A gap from dropping squares of the density: two N–H σ bonds and one lone pair of ammonia oxide with its N–H5 bond stretched to 1.45 Å

Ammonia oxide (H₃NO, SMILES [NH3+][O-]), with its N–H5 bond stretched from 1.04 to 1.45 Å. Bond lengths in Å: N–H3 1.04. We keep 6 electrons in 5 localized RHF/6-31G* orbitals, and freeze the other 12. Filled in the mean field: 1 = σ(N–H3), 2 = σ(N–H5), 3 = p(O). Empty: 4 = σ*(N–H3), 5 = σ*(N–H5).
H = Σ h_pq E_pq + ½ Σ (pq|rs) (E_pq E_rs − δ_qr E_ps), where E_pq = a†_p↑ a_q↑ + a†_p↓ a_q↓. It is defined by these rounded integrals, in millihartree, with h_pq = h_qp and (pq|rs) = (qp|rs) = (rs|pq). Any others are small, and are set to zero.
h11 = −3170, h22 = −2706, h33 = −2346, h44 = −2081, h55 = −2170, h12 = −133, h13 = −71, h14 = −333, h15 = −28, h23 = −2, h24 = −17, h25 = −423, h34 = −14, h45 = −6
(11|11) = 783, (11|22) = 454, (11|33) = 308, (11|44) = 674, (11|55) = 424, (22|22) = 607, (22|33) = 288, (22|44) = 413, (22|55) = 558, (33|33) = 751, (33|44) = 298, (33|55) = 302, (44|44) = 651, (44|55) = 387, (55|55) = 563
(12|12) = 26, (13|13) = 3, (14|14) = 169, (15|15) = 22, (23|23) = 1, (24|24) = 18, (25|25) = 170, (34|34) = 9, (35|35) = 3, (45|45) = 16
(11|12) = 7, (11|13) = −12, (11|14) = 62, (11|15) = −1, (11|23) = 1, (11|24) = 26, (11|25) = 142, (11|34) = 27, (22|12) = 35, (22|13) = 4, (22|14) = 101, (22|15) = 26, (22|24) = −2, (22|25) = 52, (22|34) = 10, (22|45) = 2, (33|12) = −4, (33|13) = 13, (33|14) = 41, (33|15) = −7, (33|24) = −8, (33|25) = 55, (33|34) = −46, (33|45) = −15, (44|12) = −1, (44|13) = −13, (44|14) = 6, (44|15) = −5, (44|23) = 1, (44|24) = 21, (44|25) = 125, (44|34) = 29, (44|45) = −4, (55|12) = 22, (55|13) = 4, (55|14) = 98, (55|15) = 18, (55|24) = −5, (55|25) = 8, (55|34) = 5, (55|45) = −3
(12|14) = 16, (12|15) = 22, (12|23) = 1, (12|24) = 14, (12|25) = 8, (12|34) = −1, (12|45) = 15, (13|14) = 12, (13|15) = −1, (13|24) = −3, (13|25) = 2, (13|34) = −2, (13|45) = −2, (14|15) = 6, (14|23) = −1, (14|24) = −13, (14|25) = 60, (14|34) = −9, (14|45) = −8, (15|24) = 13, (15|45) = 16, (23|24) = 1, (23|45) = 1, (24|25) = 2, (24|34) = 2, (24|45) = 15, (25|34) = 4, (25|45) = −7, (34|45) = 1

The aim is a proved window on the lowest singlet level, with a gap that comes from an operator below H whose levels can be written down. The exact low levels and their states were computed first, by diagonalization. No proof relies on them, but they were used to pose the problem, and help to choose where to start, which bounds to try or keep and when to stop. A ket such as |22u0d⟩ is the normalized, spin-adapted configuration with those occupations n1, n2, …, where u and d are single electrons that raise and lower the running spin by ½ (Condon–Shortley phases, creators in orbital order). Numbers are shown rounded, so 0.00 need not be exactly zero, and bounds are rounded outwards. Any number whose inputs aren't all shown comes from unrounded values, and a list of the lowest or largest may stop within a tie.

Setting up
E₁ ≤ E₂ ≤ … are the levels of H on the 50 singlet configurations of 6 electrons.
Measure energies from ⟨22200|H|22200⟩ = 2h11 + 2h22 + 2h33 + (11|11) + (22|22) + (33|33) + 4(11|22) + 4(11|33) + 4(22|33) − 2(12|12) − 2(13|13) − 2(23|23) = −2·3170 − 2·2706 − 2·2346 + 783 + 607 + 751 + 4·454 + 4·308 + 4·288 − 2·26 − 2·3 − 2 = −10163. The mean field of |22200⟩, F_pq = h_pq + Σ_r n_r [(pq|rr) − ½(pr|rq)], has F11 = −892, F22 = −642, F33 = −407, F44 = 493, F55 = 203, F12 = −99, F13 = −63 and F45 = −40, with the rest at most 1 in size.
The lowest diagonal energies:
  |22200⟩ at 0
  ⟨22u0d|H|22u0d⟩ = F55 − F33 − (33|55) + 2(35|35) = 203 + 407 − 302 + 2·3 = 314 (p(O) → σ*(N–H5))
  ⟨22ud0|H|22ud0⟩ = F44 − F33 − (33|44) + 2(34|34) = 493 + 407 − 298 + 2·9 = 620 (p(O) → σ*(N–H3))
  |2u20d⟩ at 627

A trial state for E₁
Let ψ be the normalized lowest state in a trial space of selected configurations, with the mean μ (an upper bound), the residual r = (H − μ)ψ and the variance σ² = |r|². Select |22200⟩. Then μ = 0.0 and σ² = 71000. Adding a configuration f, with residual r and Δ = H_ff − μ, should lower μ by the second-order gain √(Δ²/4 + r²) − Δ/2 ≈ r²/Δ. Each addition cancels its share of σ², but brings new residuals.
Candidates to add:
  |20202⟩ (σ(N–H5)² → σ*(N–H5)²): r = 170, Δ = 968, gain 29, share 41%
  |uu2dd⟩ (σ(N–H3) σ(N–H5) → σ*(N–H3) σ*(N–H5)): r = −81, Δ = 1528.5, gain 4.3, share 9%
  |ud2ud⟩: r = −73, Δ = 1233.5, gain 4.3, share 8%
  |02220⟩ (σ(N–H3)² → σ*(N–H3)²): r = 169, Δ = 1846, gain 15, share 40%
Add |20202⟩ and |02220⟩, the best two of these for μ. Then μ = −43.68 and σ² = 11800. If the first level is E and the second is at least β > μ, then ⟨(H − E)(H − β)⟩ ≥ 0 gives Temple's bound E ≥ μ − σ²/(β − μ), whose last term is the loss.

Dropping every square
For any occupations ν, put ρ_pp = n_p − ν_p and, for p < q, ρ_pq = E_pq + E_qp. With a and b running over these pairs, H = c + Σ u_a ρ_a + W, where W = ½ Σ (a|b) ρ_a ρ_b and u_pq = h_pq + Σ_r [ν_r (pq|rr) − ½(pr|rq)]. Any part of W with a positive definite matrix is a sum of squares and can be dropped, as in Onsager's argument.
Take ν from |22200⟩, so that u_pq = F_pq + ½ Σ_r (ν_r − 1)(pr|rq):
  u11 = −892 + ½(783 + 26 + 3 − 169 − 22) = −581.5
  u22 = −642 + ½(26 + 607 + 1 − 18 − 170) = −419
  u33 = −407 + ½(3 + 1 + 751 − 9 − 3) = −35.5
  u44 = 493 + ½(169 + 18 + 9 − 651 − 16) = 257.5
  u55 = 203 + ½(22 + 170 + 3 − 16 − 563) = 11
  u12 = −99 + ½(7 + 35 + 13) = −71.5
  u14 = 1 + ½(62 + 14 − 2 − 6 − 16) = 27
  u25 = 1 + ½(22 + 52 − 15 − 8) = 26.5
  u34 = 1 + ½(12 + 1 − 46 − 29) = −30
  u13 = −57.5, u15 = −0.5, u23 = −1, u24 = 1, u45 = −32.5
There W has the mean ½ Σ (pq|pq)⟨ρ_pq²⟩ = 169 + 22 + 18 + 170 + 9 + 3 = 391, so c = −391. The rounded matrix (a|b) is positive definite, by an exact check, once 0.5 is added to each (pq|pq) with p < q. As ρ_pq² ≤ 4, this shows that W ≥ −½·0.5·4·10 = −10. That leaves the one-electron operator 1671 + Σ u_pq E_pq. Rotating the orbitals to diagonalize u turns its diagonal into −614.3, −394.6, −33.3, 266.0 and 8.8. The lowest fillings in this sector:
  22200, one singlet: 1671 − 2·614.3 − 2·394.6 − 2·33.3 = −413.4
  22101, one singlet: −413.42 + 33.3 + 8.76 = −371.4
  22002, one singlet: −413.4 + 2·33.3 + 2·8.76 = −329.3
So E₁ ≥ −414 and E₂ ≥ −372. With β = −372, which isn't above μ, there's no bound yet.

Keeping squares within bonds
To keep more, split the orbitals into pieces, and keep back from W some squares within single pieces. Borrow ½ε ρ_pq² for each pair across pieces, with ε the least whole number that makes the rest positive definite given Σ ρ_pp = 0. For such a pair u ρ_pq − ½ε ρ_pq² ≥ −(|u| + ε) m, where m can be n_p + n_q, 2 or 4 − n_p − n_q, and we take these for ν_p + ν_q below, at and above 2. What remains is a sum of independent pieces, whose levels add.
The pieces are (1,4), (2,5) and orbital 3. With nothing kept, ε = 1 and level 2 is β = −514, with three electrons in (2,5) and one electron in orbital 3. Each round scans a grid of multiples for each square, and a grid of changes to all of them at once. Each row is the best of one scan.
Changing these multiples of squares, with any others as they were (a negative one is borrowed):
  30(ρ14 − 0.2(ρ44 − ρ11))²: ε = 1, β = −455
  40(ρ25 − 0.1(ρ55 − ρ22))²: ε = 1, β = −472
  −100(ρ11 + ρ44)²: ε = 1, β = −514
  75(ρ22 + ρ55)²: ε = 3, β = −461
  150ρ33²: ε = 5, β = −408
  15(ρ14 − 0.2(ρ44 − ρ11))², 15(ρ25 − 0.1(ρ55 − ρ22))², 25(ρ11 + ρ44)², 25(ρ22 + ρ55)² and 25ρ33²: ε = 1, β = −408
Keep 150ρ33². Level 2 then has three electrons in (2,5) and one electron in orbital 3.
Changing these multiples of squares:
  25(ρ14 − 0.2(ρ44 − ρ11))²: ε = 6, β = −369
  40(ρ25 − 0.1(ρ55 − ρ22))²: ε = 5, β = −366
  −100(ρ11 + ρ44)²: ε = 4, β = −397
  50(ρ22 + ρ55)²: ε = 7, β = −380
  100ρ33²: ε = 2, β = −425
  25(ρ14 − 0.2(ρ44 − ρ11))² and 25(ρ25 − 0.1(ρ55 − ρ22))²: ε = 7, β = −354
Keep 25(ρ14 − 0.2(ρ44 − ρ11))² and 25(ρ25 − 0.1(ρ55 − ρ22))². Level 2 then has three electrons in (2,5) and one electron in orbital 3. Another round finds nothing worth keeping.
Keeping 25(ρ14 − 0.2(ρ44 − ρ11))² + 25(ρ25 − 0.1(ρ55 − ρ22))² + 150ρ33², an exact check allows ε = 7. The pairs across pieces take c to −510 and the u_pp to −438.5, −332.5, 37, 218 and −28.5. Each piece's levels, for 0, 1, 2, … electrons:
  (1,4): 881; 464, 1129; singlets 47, 761, 1381 and triplet 660.5; 244, 909; 440
  (2,5): 666; 357, 665; singlets 44, 406, 667 and triplet 305; −4, 304; −56
  orbital 3: 526; 113; 0
The lowest sums that can be a singlet:
  nothing excited: −510 + 47.3 + 43.6 + 0 = −419.1
  three electrons in (2,5) and one electron in orbital 3: −510 + 47.3 − 4.1 + 113 = −353.8
  three electrons in (1,4) and one electron in orbital 3: −510 + 243.9 + 43.6 + 113 = −109.5
So E₁ ≥ −420 and E₂ ≥ −354. With β = −354, which isn't above μ, there's no bound yet.

Keeping the Coulomb terms
For a diagonal bound, keep back C = ½κ Σ (pp|qq) ρ_pp ρ_qq − ½η Σ ρ_pp² from W, and borrow ½ε ρ_pq² for each p < q, with ε large enough that the rest is positive definite given Σ ρ_pp = 0. Since ρ_pq is at most m = 2 − |n_p + n_q − 2| in size, H is at least the diagonal B = c + Σ u_pp ρ_pp + C − Σ |u_pq| m − ½ε Σ m². Scan 21 pairs of κ and η. With β for level 2 of B, these rows have the best pair and some others:
  κ = 0 and η = 0: ε = 0.5, β = −553
  κ = 0.5 and η = 5: ε = 15, β = −511
  κ = 0.5 and η = 10: ε = 11, β = −480
  κ = 0.5 and η = 20: ε = 8, β = −463
  κ = 0.5 and η = 40: ε = 6, β = −465
  κ = 0.5 and η = 80: ε = 4, β = −487
  κ = 0.8 and η = 20: ε = 89, β = −1085.5
  κ = 1 and η = 20: ε = 822.5, β = −11171.5
With κ = 0.5 and η = 20, an exact check allows ε = 8, and B is lowest in this sector for these occupations:
  22200, one singlet: −391 + 0 + 0 − 170 − 96 = −657
  22101, one singlet: −391 + 46.5 + 157.5 − 204 − 72 = −463
  21201, one singlet: −391 + 430 − 6.5 − 273.5 − 72 = −313
So E₁ ≥ −657 and E₂ ≥ −463. With β = −463, which isn't above μ, there's no bound yet.

Giving the squares back to the lowest configurations
On |22200⟩, |22u0d⟩, |2u20d⟩, |22ud0⟩, |2ud02⟩, |u220d⟩ and |20202⟩, B is −657, −463, −313, −221.5, −167.5, −44 and −30, whereas H_ff is 0, 314, 627, 620, 760, 715 and 968. On the rest, B ≥ −3. Of six such sets of lowest configurations that were tried, this one best combines a wide gap with a small matrix.
Let i and j run over a model space, and on the span of the other configurations let H be at least a diagonal matrix with entries b_f > e. Completing the square in their amplitudes folds them into the effective Hamiltonian M_ij = H_ij − Σ_f H_if H_fj/(b_f − e) (Löwdin's partitioning). As H − e has no more negative eigenvalues than M − e, and M falls as e rises, level k is at least the lesser of e and M's k-th eigenvalue.
Fold into |22200⟩, |22u0d⟩, |2u20d⟩, |22ud0⟩, |2ud02⟩, |u220d⟩ and |20202⟩, with b_f = B_f and e = −5. This e is a round value near the best one, which was found numerically. The largest terms:
  |2uudd⟩: couplings 6.9, −13, −3.7, 69, 2.4, −2.4, 6.9; H_ff = 1132, b_f − e = 41.5
  |2udud⟩: couplings −4, 2.1, 3.5, −61, −41, −2.8, −2; H_ff = 966, b_f − e = 41.5
  |20ud2⟩: couplings 0, −2, 8, 170, 8, 0, −11; H_ff = 1512, b_f − e = 435.5
  |u22d0⟩: couplings 1.4, 2, 105, 58, 0, −28, 0; H_ff = 1049, b_f − e = 82.5
  |u2udd⟩: couplings 0, −49, 0, 13, 73, −11, 0; H_ff = 1277.5, b_f − e = 138
  |uu2dd⟩: couplings −81, 2.4, 4.9, 2.4, 0, −8.6, −104; H_ff = 1528.5, b_f − e = 361.5
  |ud202⟩: couplings 0, 2, 15, 0, 60, 155, −127; H_ff = 1211, b_f − e = 278.5
Then:
  M11 = 0 − 169²/772 − 81²/361.5 − 73²/361.5 − … = −77
  M22 = 314 − 169²/1058 − 54²/138 − 49²/138 − … = 213
  M33 = 627 − 105²/82.5 − 169²/1325 − 38²/115 − … = 442
  M44 = 620 − 69²/41.5 − 61²/41.5 − 170²/435.5 − … = 274
  M67 = −11 + 155·127/278.5 + 37·30/361.5 − 8.6·104/361.5 + … = 59
M's lower triangle:
  |22200⟩: −77
  |22u0d⟩: 2, 213
  |2u20d⟩: 3, −5, 442
  |22ud0⟩: −15, 2, −57, 274
  |2ud02⟩: −4, 101, −0.5, −63, 617
  |u220d⟩: 9, 63, 109, 21, −32, 601
  |20202⟩: 138, 3, −54, −9, 26, 59, 848
Its lowest eigenvalues are −98, 175, 239, 407 and 637. So E₂ ≥ −5. With β = −5, E₁ ≥ −43.68 − 11800/38.7 = −349.

Improving the trial state for E₁
Candidates to add:
  |u2d20⟩: r = 0.982·13 + 0.088·96 = 21, Δ = 1525, gain 0.29, share 4%
  |ud220⟩: r = 0.982·18.4 + 0.088·134 = 29.9, Δ = 1708, gain 0.52, share 8%
  |uu2dd⟩: r = −0.9824·81.4 + 0.165·104 + 0.088·104 = −53.7, Δ = 1572, gain 1.8, share 24%
  |ud2ud⟩: r = −0.982·73 + 0.17·30 + 0.088·30 = −64, Δ = 1277, gain 3.2, share 35%
  |ud202⟩: r = 0.165·127 = 21, Δ = 1255, gain 0.35, share 4%
  |00222⟩ (σ(N–H3)² σ(N–H5)² → σ*(N–H3)² σ*(N–H5)²): r = −0.165·169 − 0.088·170 = −43, Δ = 2870, gain 0.64, share 16%
Add all but |u2d20⟩ and |ud202⟩, the best four of these for the window. Then μ = −49.2 and σ² = 1990. So E₁ ≥ −49.2 − 1990/44.2 = −95. From here, aim for a window of at most 2 on E₁.
The largest |r| are 21 on |u2d20⟩, 18 on |ud202⟩ and 18 on |02202⟩. Totals above each cut:
  above 10: five configurations, gain 1.0, share 75%
  above 5: 13 configurations, gain 1.3, share 95%
  above 3: 19 configurations, gain 1.4, share 99.2%
  above 0.5: 25 configurations, gain 1.4, share 99.97%
This step's goal is to bring the window on E₁ below 1.8. Of the cuts on |r| that were tried (20, 10, 5 and 3), take the highest that meets the goal. Add all above 5, and then any whose new residuals are above it, which takes the trial space from seven to 23 configurations. Then μ = −50.58 and σ² = 46.9. So E₁ ≥ −50.575 − 46.9/45.6 = −51.61.

Result
So E₁ lies in [−51.61, −50.57], a window of 1.04. Diagonalization gives E₁ = −50.617 and E₂ = 267 (computed).
Temple's loss with each β, for the states with σ² = 11800 and 46.9:
  no squares kept, β = −372: no bound
  squares within bonds, β = −354: no bound
  Coulomb terms, β = −463: no bound
  folding, β = −5: 310 and 1.0
  the exact E₂, β = 267: 38 and 0.15

A second case: two N–H σ bonds and one lone pair of ammonia oxide with its N–O bond stretched to 3.30 Å

Ammonia oxide (H₃NO, SMILES [NH3+][O-]), with its N–O bond stretched from 1.35 to 3.30 Å. Bond lengths in Å: N–H3, N–H4 1.04. We keep 6 electrons in 5 delocalized RHF/6-31G orbitals, named by their main parts, and freeze the other 12. Filled in the mean field: 1 = σ(N–H3) + σ(N–H4) + sp(N), 2 = σ(N–H3) − σ(N–H4), 3 = sp(N). Empty: 4 = σ*(N–H3) + σ*(N–H4), 5 = σ*(N–H3) − σ*(N–H4).
Now H has these integrals:
h11 = −3716, h22 = −3219, h33 = −3114, h44 = −2409, h55 = −2447, h13 = −44, h14 = −524, h15 = 1, h24 = −1, h25 = −483, h34 = 122
(11|11) = 677, (11|22) = 582, (11|33) = 556, (11|44) = 580, (11|55) = 565, (22|22) = 573, (22|33) = 514, (22|44) = 522, (22|55) = 560, (33|33) = 653, (33|44) = 472, (33|55) = 521, (44|44) = 548, (44|55) = 525, (55|55) = 578
(12|12) = 137, (13|13) = 77, (14|14) = 119, (15|15) = 52, (23|23) = 29, (24|24) = 69, (25|25) = 138, (34|34) = 32, (35|35) = 37, (45|45) = 114
(11|13) = −11, (11|14) = 132, (11|25) = 73, (11|34) = −18, (22|13) = −7, (22|14) = 65, (22|25) = 71, (22|34) = −13, (33|13) = 62, (33|14) = 114, (33|25) = 136, (33|34) = −37, (44|13) = −33, (44|14) = 81, (44|25) = 25, (44|34) = −13, (55|13) = −1, (55|14) = 62, (55|25) = 75, (55|34) = −11
(12|15) = −9, (12|23) = −6, (12|24) = −49, (12|35) = 48, (12|45) = 107, (13|14) = 9, (13|25) = 42, (13|34) = 14, (14|25) = 91, (14|34) = −32, (15|23) = 23, (15|24) = 50, (15|35) = −1, (15|45) = −34, (23|24) = 14, (23|35) = 14, (23|45) = −19, (24|35) = −24, (24|45) = −65, (25|34) = −35, (35|45) = 37

The aim is a proved window on the lowest singlet level, with a gap that comes from an operator below H whose levels can be written down. Again the exact levels and states were used to pose the problem, and help to choose where to start, which bounds to try or keep and when to stop.

Setting up
E₁ ≤ E₂ ≤ … are the levels of H on the 50 singlet configurations of 6 electrons.
Measure energies from ⟨22200|H|22200⟩ = 2h11 + 2h22 + 2h33 + (11|11) + (22|22) + (33|33) + 4(11|22) + 4(11|33) + 4(22|33) − 2(12|12) − 2(13|13) − 2(23|23) = −2·3716 − 2·3219 − 2·3114 + 677 + 573 + 653 + 4·582 + 4·556 + 4·514 − 2·137 − 2·77 − 2·29 = −12073. The mean field of |22200⟩ has F11 = −977, F22 = −620, F33 = −427, F44 = 519 and F55 = 618, with the rest at most 1 in size.
The lowest diagonal energies:
  |22200⟩ at 0
  ⟨22ud0|H|22ud0⟩ = F44 − F33 − (33|44) + 2(34|34) = 519 + 427 − 472 + 2·32 = 538
  ⟨22u0d|H|22u0d⟩ = F55 − F33 − (33|55) + 2(35|35) = 618 + 427 − 521 + 2·37 = 598
  |2u2d0⟩ at 755, |2u20d⟩ at 954

A trial state for E₁
Select |22200⟩. Then μ = 0.0 and σ² = 73900.
Candidates to add:
  |2udud⟩: r = 59, Δ = 1429, gain 2.4, share 5%
  |20220⟩: r = 69, Δ = 1449, gain 3.3, share 6%
  |20202⟩: r = 138, Δ = 1663, gain 11, share 26%
  |u2d20⟩: r = 45, Δ = 1670, gain 1.2, share 3%
  |uu2dd⟩: r = −71, Δ = 1930, gain 2.6, share 7%
  |ud2ud⟩: r = −141, Δ = 2054, gain 9.6, share 27%
  |02220⟩: r = 119, Δ = 2135, gain 6.6, share 19%
Add all but |u2d20⟩ and |uu2dd⟩, the best five of these for μ. Then μ = −34.99 and σ² = 9780. Choosing by gain gives μ = −33.5, σ² = 11300.

Dropping every square
Take ν from |22200⟩, so that u_pq = F_pq + ½ Σ_r (ν_r − 1)(pr|rq):
  u11 = −977 + ½(677 + 137 + 77 − 119 − 52) = −617
  u22 = −620 + ½(137 + 573 + 29 − 69 − 138) = −354
  u33 = −427 + ½(77 + 29 + 653 − 32 − 37) = −82
  u44 = 519 + ½(119 + 69 + 32 − 548 − 114) = 298
  u55 = 618 + ½(52 + 138 + 37 − 114 − 578) = 385.5
  u13 = −1 + ½(−11 − 6 + 62 + 32 + 1) = 38
  u14 = 1 + ½(132 − 49 + 14 − 81 + 34) = 26
  u25 = 1 + ½(−9 + 71 + 14 + 65 − 75) = 34
  u15 = 1, u24 = −1, u34 = −19
There W has the mean ½ Σ (pq|pq)⟨ρ_pq²⟩ = 119 + 52 + 69 + 138 + 32 + 37 = 447, so c = −447. The matrix (a|b) is positive definite, by an exact check, so W ≥ 0. That leaves the one-electron operator 1659 + Σ u_pq E_pq. Rotating the orbitals to diagonalize u turns its diagonal into −620.5, −355.6, −80.1, 299.6 and 387.1. The lowest fillings in this sector:
  22200, one singlet: 1659 − 2·620.5 − 2·355.56 − 2·80.1 = −453.3
  22110, one singlet: −453.3 + 80.1 + 299.6 = −73.6
  22101, one singlet: −453.3 + 80.1 + 387.1 = 13.9
So E₁ ≥ −454 and E₂ ≥ −74. With β = −74, which isn't above μ, there's no bound yet.

Keeping the Coulomb terms
Scan 21 pairs of κ and η. With β for level 2 of B, these rows have the best pair and some others:
  κ = 0 and η = 0: ε = 0, β = −240
  κ = 0.5 and η = 10: ε = 25.5, β = −415
  κ = 0.5 and η = 20: ε = 14, β = −322
  κ = 0.5 and η = 40: ε = 0.5, β = −220
  κ = 0.5 and η = 80: ε = 0, β = −256
  κ = 0.5 and η = 160: ε = 0, β = −336
  κ = 0.8 and η = 40: ε = 35.5, β = −497
  κ = 1 and η = 40: ε = 139.5, β = −1407
With κ = 0.5 and η = 40, an exact check allows ε = 0.5, and B is lowest in this sector for these occupations:
  22200, one singlet: −447 + 0 + 0 − 162 − 6 = −615
  22110, one singlet: −447 + 380 + 24.25 − 173 − 4.5 = −220.25
  22101, one singlet: −447 + 467.5 + 7.25 − 146 − 4.5 = −122.75
So E₁ ≥ −615 and E₂ ≥ −221. With β = −221, which isn't above μ, there's no bound yet.

Giving the squares back to the lowest configurations
On |22200⟩, |22ud0⟩, |22u0d⟩, |2u20d⟩ and |2u2d0⟩, B is −615, −220, −123, 96 and 97, whereas H_ff is 0, 538, 598, 954 and 755. On the rest, B ≥ 219. Of five such sets of lowest configurations that were tried, this one best combines a wide gap with a small matrix.
Fold into |22200⟩, |22ud0⟩, |22u0d⟩, |2u20d⟩ and |2u2d0⟩, with b_f = B_f and e = 215. This e is a round value near the best one, which was found numerically. The largest terms:
  |22020⟩: couplings 32, 34, 0, 0, 0; H_ff = 1269, b_f − e = 5
  |220ud⟩: couplings 0, 0, 63, 0, −14; H_ff = 1366, b_f − e = 108
  |2udud⟩: couplings 59, 134, 0.71, −18, 0; H_ff = 1429, b_f − e = 267.5
  |20202⟩: couplings 138, 0, 0, 7.1, 0; H_ff = 1663, b_f − e = 524
  |u22d0⟩: couplings 1.4, −30, 0, 75, 0; H_ff = 1154, b_f − e = 46
  |ud2ud⟩: couplings −141, 46, 0, −9.2, −0.71; H_ff = 2054, b_f − e = 758.5
Then:
  M11 = 0 − 32²/5 − 138²/524 − 141²/758.5 − … = −329
  M22 = 538 − 34²/5 − 134²/267.5 − 138²/913 − … = 152
  M33 = 598 − 63²/108 − 74²/337 − 65²/269 − … = 488
  M44 = 954 − 75²/46 − 92²/549 − 132²/1416 − … = 774
  M12 = 0 − 32·34/5 − 59·134/267.5 − 37·52/166 + … = −250
M's lower triangle:
  |22200⟩: −329
  |22ud0⟩: −250, 152
  |22u0d⟩: −0.1, −0.3, 488
  |2u20d⟩: 15, 15, 0.3, 774.4
  |2u2d0⟩: −1, −0.1, −27, −0.4, 709
Its eigenvalues are −436, 258, 485, 712 and 775. So E₂ ≥ 215. With β = 215, E₁ ≥ −34.99 − 9780/250 = −74.2.
Keeping squares within bonds was also tried, and gives β = −106 (computed), so it isn't used.

Improving the trial state for E₁
Candidates to add:
  |22020⟩: r = 0.990·32 − 0.056·77 − 0.044·29 + 0.041·3 = 26.2, Δ = 1304, gain 0.53, share 7%
  |22002⟩: r = 0.990·37 − 0.083·29 + 0.041·14 = 34.8, Δ = 1346, gain 0.90, share 12%
  |2uudd⟩: r = −0.990·19 + 0.083·61 + 0.041·55 + 0.079·27 + … = −11.25, Δ = 1454, gain 0.087, share 1%
  |u2d20⟩: r = 0.990·45 + 0.041·87 + 0.056·34 − 0.044·8.5 + … = 50, Δ = 1705, gain 1.5, share 26%
  |uu2dd⟩: r = −0.990·71 + 0.083·158 + 0.079·118 + 0.056·158 + … = −41.8, Δ = 1965, gain 0.89, share 18%
  |02202⟩: r = 0.990·52 + 0.0786·164 − 0.083·137 − 0.056·114 = 46.6, Δ = 2324, gain 0.93, share 22%
  |00222⟩: r = −0.079·141 − 0.083·119 − 0.056·138 − 0.044·52 = −31, Δ = 3653, gain 0.26, share 10%
Add all but |22020⟩ and |2uudd⟩, the best five of these for the window. Then μ = −39.5 and σ² = 1390. So E₁ ≥ −39.47 − 1390/254.5 = −45.0. Choosing by gain gives μ = −39.8, σ² = 1750, E₁ ≥ −46.7. From here, aim for a window of at most 5 on E₁.
The largest |r| are 27 on |22020⟩, 16 on |u0d22⟩ and 8.9 on |2uudd⟩. Add all above 20, which takes the trial space from 11 to 12 configurations. Then μ = −40.05 and σ² = 652. So E₁ ≥ −40.05 − 652/255 = −42.61.

Result
So E₁ lies in [−42.61, −40.05], a window of 2.56. Diagonalization gives E₁ = −40.353 and E₂ = 479 (computed).
Temple's loss with each β, for the states with σ² = 9780 and 652:
  no squares kept, β = −74: no bound
  Coulomb terms, β = −221: no bound
  folding, β = 215: 39 and 2.6
  the exact E₂, β = 479: 19 and 1.3